Density-matrix bounds for triplet AlN as its bond stretches, (6e, 7o)

The bond length is set to r = 1.5, 1.8, 2.2, 2.6, 3.1, 3.6 and 4.5 Å. At each point H is the Coulomb Hamiltonian of 6 electrons in the 7 natural orbitals of a ³A₂ CASSCF/def2-SVP solution, with 7 inner orbitals (5 a₁, 1 b₁, 1 b₂) kept full. This finite model is defined by its integrals in double precision, and its lower bounds say nothing about the continuum.

Orbitals at 1.8 Å (C2v labels; main atomic weights):
1 (a₁): σ; N 2p 66%, N 2s 12%
2 (a₁): σ on Al; Al 3s 79%, Al 3p 18%
3 (b₁), 4 (b₂): N 2pπ
5 (b₁), 6 (b₂): Al 3pπ
7 (a₁): σ*; Al 3p 41%, N 2p 11%, non-valence 30%

E(r) is H's lowest triplet eigenvalue, in millihartree (mEh) from −296.150 hartree. The correlation energy will mean its depth below Φ, the high-spin determinant of these orbitals with most weight in that state. How do the lower bounds hold up along this path, and what do they prove about its shape?

Energy bounds are rounded outwards (lower ones down, upper ones up). The gaps and percentages that follow come from the printed numbers, and are rounded up where marked ≤.

⟨H⟩ is linear in the one- and two-electron density matrices (the moments), so its minimum under conditions that every state obeys is a lower bound, here certified in interval arithmetic. The minimizing moments are called the optimum. With annihilators a, occupations n = a†a and their total N, ⟨B†B⟩ ≥ 0 for any linear combination B of monomials aa (D), a†a† (Q) or a†a (G). For aaa (T1) or a†aa (T2), the three-electron terms cancel in ⟨B†B + BB†⟩ ≥ 0. With S_z = S = 1, the sum rules are ⟨X(N↑ − 4)⟩ = ⟨X(N↓ − 2)⟩ = ⟨XS₊⟩ = 0 for X = 1 or a†a.

Full CI gives the trial state Ψ (³A₂), which is numerically exact, so the gaps below are the lower bounds' own slack.
r | natural occupations | weight of Φ | correlation energy | E ≤
1.5 Å | 1.99 1.88 1.00 1.00 0.06 0.06 0.01 | 0.93 | 44.0 | 47.702
1.8 Å | 1.98 1.88 1.00 1.00 0.06 0.06 0.02 | 0.93 | 48.6 | −48.820
2.2 Å | 1.96 1.88 1.00 1.00 0.06 0.06 0.05 | 0.91 | 57.1 | −44.598
2.6 Å | 1.91 1.84 1.00 1.00 0.15 0.05 0.05 | 0.86 | 71.9 | −17.261
3.1 Å | 1.91 1.56 1.00 1.00 0.43 0.05 0.05 | 0.67 | 111 | 0.330
3.6 Å | 1.91 1.32 1.00 1.00 0.67 0.04 0.04 | 0.51 | 155 | 4.730
4.5 Å | 1.91 1.12 1.00 1.00 0.88 0.04 0.04 | 0.38 | 212 | 6.288
At 3.6 Å and 4.5 Å, Φ is a poor reference. It may lie well above the Hartree–Fock determinant, which would make the relative gaps there look smaller.

Lower bounds, with each gap as a share of the correlation energy:
r | DQ | DQG | DQG+T1 | DQG+T1+T2
1.5 Å | −313 (820%) | 43.41 (9.8%) | 45.58 (4.8%) | 47.592 (0.25%)
1.8 Å | −528 (986%) | −53.51 (9.7%) | −50.90 (4.3%) | −48.890 (0.14%)
2.2 Å | −731 (1202%) | −50.81 (11%) | −47.18 (4.5%) | −44.672 (0.13%)
2.6 Å | −875 (1193%) | −25.03 (11%) | −20.52 (4.5%) | −17.328 (0.093%)
3.1 Å | −993 (895%) | −5.63 (5.4%) | −2.31 (2.4%) | 0.296 (0.031%)
3.6 Å | −1071 (694%) | −0.04 (3.1%) | 2.56 (1.4%) | 4.722 (0.0052%)
4.5 Å | −1169 (554%) | 2.07 (2.0%) | 4.431 (0.88%) | 6.287 (≤ 0.00048%)
mean seconds | 0.1 | 0.3 | 0.5 | 3.5

Next is the DQG optimum, uncertified. An eigenvalue is the least value of a condition's mean square over B with coefficients of norm 1 (– if above −10⁻⁵).
r | DQG gap | largest difference from Ψ's occupations | T1 eigenvalue | T2 eigenvalue | gap closed by T1
1.5 Å | 4.292 | 0.053 | −0.0058 | −0.0081 | 51%
1.8 Å | 4.69 | 0.018 | −0.0064 | −0.0098 | 56%
2.2 Å | 6.212 | 0.025 | −0.0083 | −0.015 | 58%
2.6 Å | 7.769 | 0.050 | −0.014 | −0.026 | 58%
3.1 Å | 5.96 | 0.037 | −0.018 | −0.041 | 56%
3.6 Å | 4.77 | 0.035 | −0.021 | −0.045 | 55%
4.5 Å | 4.218 | 0.033 | −0.019 | −0.045 | 56%

At 1.8 Å, Ψ has the leading weights |2211000⟩ 0.929, |2011200⟩ 0.026, |2011020⟩ 0.026 (digits are occupations of that point's natural orbitals, in order). The DQG optimum violates T1, for example on orbitals 2 [σ on Al], 3, 4 [N 2pπ] and 5, 6 [Al 3pπ]. Take B₁ = a₄↑a₃↑a₂↑ and B₂ = a₆↑a₅↑a₂↑ (braces are anticommutators).
rounded mean of | Ψ | DQG
{B₁†, B₁} = n₂↑n₃↑n₄↑ + (1−n₂↑)(1−n₃↑)(1−n₄↑) = 1 − n₂↑ − n₃↑ − n₄↑ + n₂↑n₃↑ + n₂↑n₄↑ + n₃↑n₄↑ | 0.9366 | 0.9347
{B₂†, B₂} = n₂↑n₅↑n₆↑ + (1−n₂↑)(1−n₅↑)(1−n₆↑) | 0.0008 | 0.0002
{B₁†, B₂} = [n₂↑ + (1−n₂↑)]a†₃↑a†₄↑a₆↑a₅↑ = a†₃↑a†₄↑a₆↑a₅↑ | 0.0132 | 0.0433
In the last column the cross term's size exceeds the Cauchy–Schwarz limit √(0.9347×0.0002) = 0.0137. For B = B₁ − 14B₂, ⟨B†B + BB†⟩ = 0.9347 + 196×0.0002 − 28×0.0433 = −0.2385, against 0.7238 in Ψ. Alone, this 2×2 block gives E ≥ −53.42, closing 1.9% of the gap.

That optimum also violates T2, for example on orbitals 1 [σ], 2 [σ on Al] and 7 [σ*]. For B = a†₂↑a₇↓a₁↓, {B†, B} = n₁↓(1−n₂↑)n₇↓ + (1−n₁↓)n₂↑(1−n₇↓) = n₂↑ − n₁↓n₂↑ + n₁↓n₇↓ − n₂↑n₇↓ has the mean 0.0016 in Ψ, but −0.0018 in that optimum. Alone, this inequality gives E ≥ −53.47, closing 0.9% of the gap.

At 2.6 Å, where the DQG gap is largest in mEh, Ψ has the leading weights |2211000⟩ 0.857, |2011200⟩ 0.037, |2111100⟩ 0.033. The DQG optimum violates T2, for example on orbitals 1, 2 [σ] and 5 [σ*]. Take B₁ = a†₂↑a₅↑a₁↓ and B₂ = a†₁↑a₅↑a₁↓.
rounded mean of | Ψ | DQG
{B₁†, B₁} = n₁↓(1−n₂↑)n₅↑ + (1−n₁↓)n₂↑(1−n₅↑) = n₂↑ − n₁↓n₂↑ + n₁↓n₅↑ − n₂↑n₅↑ | 0.068 | 0.057
{B₂†, B₂} = (1−n₁↑)n₁↓n₅↑ + n₁↑(1−n₁↓)(1−n₅↑) | 0.018 | 0.003
{B₁†, B₂} = −[n₁↓n₅↑ − (1−n₁↓)(1−n₅↑)]a†₁↑a₂↑ = (1 − n₁↓ − n₅↑)a†₁↑a₂↑ | 0.030 | 0.026
In the last column the cross term's size exceeds the Cauchy–Schwarz limit √(0.057×0.003) = 0.013. For B = B₁ − 2B₂, ⟨B†B + BB†⟩ = 0.057 + 4×0.003 − 4×0.026 = −0.035, against 0.020 in Ψ. Alone, this 2×2 block gives E ≥ −24.91, closing 1.5% of the gap.

That optimum also violates T1, for example on orbitals 1, 2 [σ] and 6, 7 [Al 3pπ]. Take B₁ = a₇↑a₆↑a₂↓ and B₂ = a₇↑a₆↑a₁↓.
rounded mean of | Ψ | DQG
{B₁†, B₁} = n₂↓n₆↑n₇↑ + (1−n₂↓)(1−n₆↑)(1−n₇↑) = 1 − n₂↓ − n₆↑ − n₇↑ + n₂↓n₆↑ + n₂↓n₇↑ + n₆↑n₇↑ | 0.067 | 0.071
{B₂†, B₂} = n₁↓n₆↑n₇↑ + (1−n₁↓)(1−n₆↑)(1−n₇↑) | 0.011 | 0.002
{B₁†, B₂} = [n₆↑n₇↑ − (1−n₆↑)(1−n₇↑)]a†₂↓a₁↓ = −(1 − n₆↑ − n₇↑)a†₂↓a₁↓ | 0.026 | 0.021
In the last column the cross term's size exceeds the Cauchy–Schwarz limit √(0.071×0.002) = 0.012. For B = B₁ − 3B₂, ⟨B†B + BB†⟩ = 0.071 + 9×0.002 − 6×0.021 = −0.037, against 0.010 in Ψ. Alone, this 2×2 block gives E ≥ −24.95, closing 1.0% of the gap.

At 4.5 Å, Ψ has the leading weights |2211000⟩ 0.381, |2111100⟩ 0.308, |2011200⟩ 0.268. The DQG optimum violates T2, for example on orbitals 1 [Al 3sσ] and 2 [σ]. For B = a†₁↓a₂↓a₁↑, {B†, B} = n₁↑(1−n₁↓)n₂↓ + (1−n₁↑)n₁↓(1−n₂↓) = n₁↓ − n₁↑n₁↓ + n₁↑n₂↓ − n₁↓n₂↓ has the rounded mean 0.000 in Ψ, but −0.009 in that optimum. Alone, this inequality, the better of two tried, gives E ≥ 2.15, closing 1.9% of the gap.

One point's lower bound and another's upper bound enclose E(4.5 Å) − E(1.8 Å), which the trial energies put at 55.108.
conditions | at least | at most | width over that
DQG | 2.07 − (−48.820) = 50.89 | 6.288 − (−53.51) = 59.798 | 16%
DQG+T1 | 4.431 − (−48.820) = 53.251 | 6.288 − (−50.90) = 57.188 | 7.1%
DQG+T1+T2 | 6.287 − (−48.820) = 55.107 | 6.288 − (−48.890) = 55.178 | 0.13%
DQG+T1 proves that 1.8 Å is the lowest of these points in this orbital space, whereas DQG cannot rule out 2.2 Å.